Is there a gap in a weighted Fredkin chain?

Each site of an infinite chain has the states |u⟩, |d⟩, and H = Σhᵢ, where hᵢ acts on 3 consecutive sites as P₁ + P₂, with orthogonal projectors on
P₁: |udu⟩ − 2|uud⟩
P₂: 2|dud⟩ − |udd⟩
Bound Δ, the infimum of the positive spectrum over all finite defects and domain walls between zero-energy states.

All bounds are rounded outwards (lower ones down, upper ones up). The percentage width comes from the printed bounds, as does the percentage after “at least”, which is rounded down.

The moves conserve the count N(d). Up to period 3, the repeating patterns on which no term acts are u and d.

Upper bounds. H maps a finite defect in such patterns only to other shapes and positions of it, and any positive level among these is at least Δ (z is the Bloch phase per step, tried at ±1). A search of hundreds of defects for low levels gave this example:
- …uuu d uuu… only hops, in steps of 1. On it 5H = 5 − 2z − 2z⁻¹. At z = 1 this is 1/5.

On 4 sites, h₁+h₂ splits the strings on which it acts into connected classes:
uuud uudu uduu (and 2 more with this spectrum): [[4,−2,0], [−2,5,−2], [0,−2,1]]/5, eigenvalues 0, 3/5, 7/5
uudd udud: [[5,−4], [−4,5]]/5, eigenvalues 1/5, 9/5

On 5 sites, h₁+h₂+h₃ has these classes:
uuuud uuudu uuduu uduuu (and 3 more with this spectrum): [[4,−2,0,0], [−2,5,−2,0], [0,−2,5,−2], [0,0,−2,1]]/5, characteristic polynomial x(x − 1)(25x² − 50x + 17), eigenvalues 0, (5 − 2√2)/5, 1, (5 + 2√2)/5
uuudd uudud uuddu uduud ududu (and 1 more with this spectrum): [[5,−4,0,0,0], [−4,9,0,−2,0], [0,0,5,0,−4], [0,−2,0,5,−2], [0,0,−4,−2,6]]/5, characteristic polynomial (x − 1)(625x⁴ − 3125x³ + 4725x² − 2075x + 234), eigenvalues 0.174, 0.454, 1, 1.98, …

A short certificate, checked exactly, is M = 0.09{h₁,h₂} + 0.3{h₂,h₃} + 0.61{h₃,h₄} + 0.25{h₁,h₃} + 0.75{h₂,h₄} + {h₁,h₄} + ΣᵢΣ_P aᵢ(P) Pᵢ ≥ 0, where h = ΣP:
projector | a₁, a₂, a₃, a₄ | 1 − Σa
P₁ | 0.04, 0.15, 0.37, 0.25 | 0.19
P₂ | 0.04, 0.16, 0.37, 0.24 | 0.19
The anticommutators have total weight 1 at each distance up to 3, as in H², and farther terms commute and have products ≥ 0. So the translates of M add up to at most H² − 0.19H, and Δ ≥ 0.19.

Lower bounds. Let εₘ be the least nonzero level of m consecutive terms with open ends. Terms more than 2 apart commute, so their products are ≥ 0, and ‖h‖ ≤ 1. Squaring the block and adding its translates, as Knabe did, then gives Δ ≥ (mεₘ − 2²)/(m − 2), which no length below makes positive. More flexibly, a semidefinite program makes Σᵢⱼhᵢhⱼ/(m − |i − j|) − γΣhᵢ/m + Y⊗1 − 1⊗Y ≥ 0 on the block, where Y acts on the excited states of m − 1 terms, within each class of strings that they connect. Over all translates Y cancels and only distant products are missing, so H² ≥ γH and Δ ≥ γ.
m | largest matrix | εₘ ≥ | in the class of | unknowns in Y | γ | seconds
3 | 5 | 0.1741 | uuudd | 12 | 0.165 | 0.04
4 | 9 | 0.1638 | uuuudd | 54 | 0.199999 | 0.07
5 | 14 | 0.1593 | uuuuudd | – | not run | 0.02
6 | 28 | 0.1573 | uuuuuudd | – | not run | 0.03
7 | 48 | 0.1563 | uuuuuuudd | – | not run | 0.04
8 | 90 | 0.1558 | uuuuuuuudd | – | not run | 0.07
9 | 165 | 0.1556 | uuuuuuuuudd | – | not run | 0.1

What mattered at m = 4. Each version of that inequality is limited by a worst block state (uncertified), whose products at distance 0, 1, … add up to about the best γ, in units of its energy. With Y = 0 it has 46, 50, 4, <1% of its energy on successive terms (averaged over degenerate states), whereas Y forces equal shares.
version | % of its energy in the leading parts of h | products by distance | γ
Y = 0 | P₂: 54, P₁: 46 | 1.000, −1.089, −0.005, 0.0003 | none
no products beyond distance 2 | P₁: 69, P₂: 31 | 1.000, −0.586, −0.236 | 0.178
full | P₁: 50, P₂: 50 | 1.000, −0.800, ≈0, ≈0 | 0.199999

So 0.199999 ≤ Δ ≤ 1/5, a width of under 0.001% of the upper bound. The level ε₉ ≤ 0.1557, with 31, 46, 13, 5, 3, 1, 1, <1, ≈0% of its energy on successive terms (averaged over its degenerate states), lies at least 22% below Δ: the ends put it inside the bulk gap.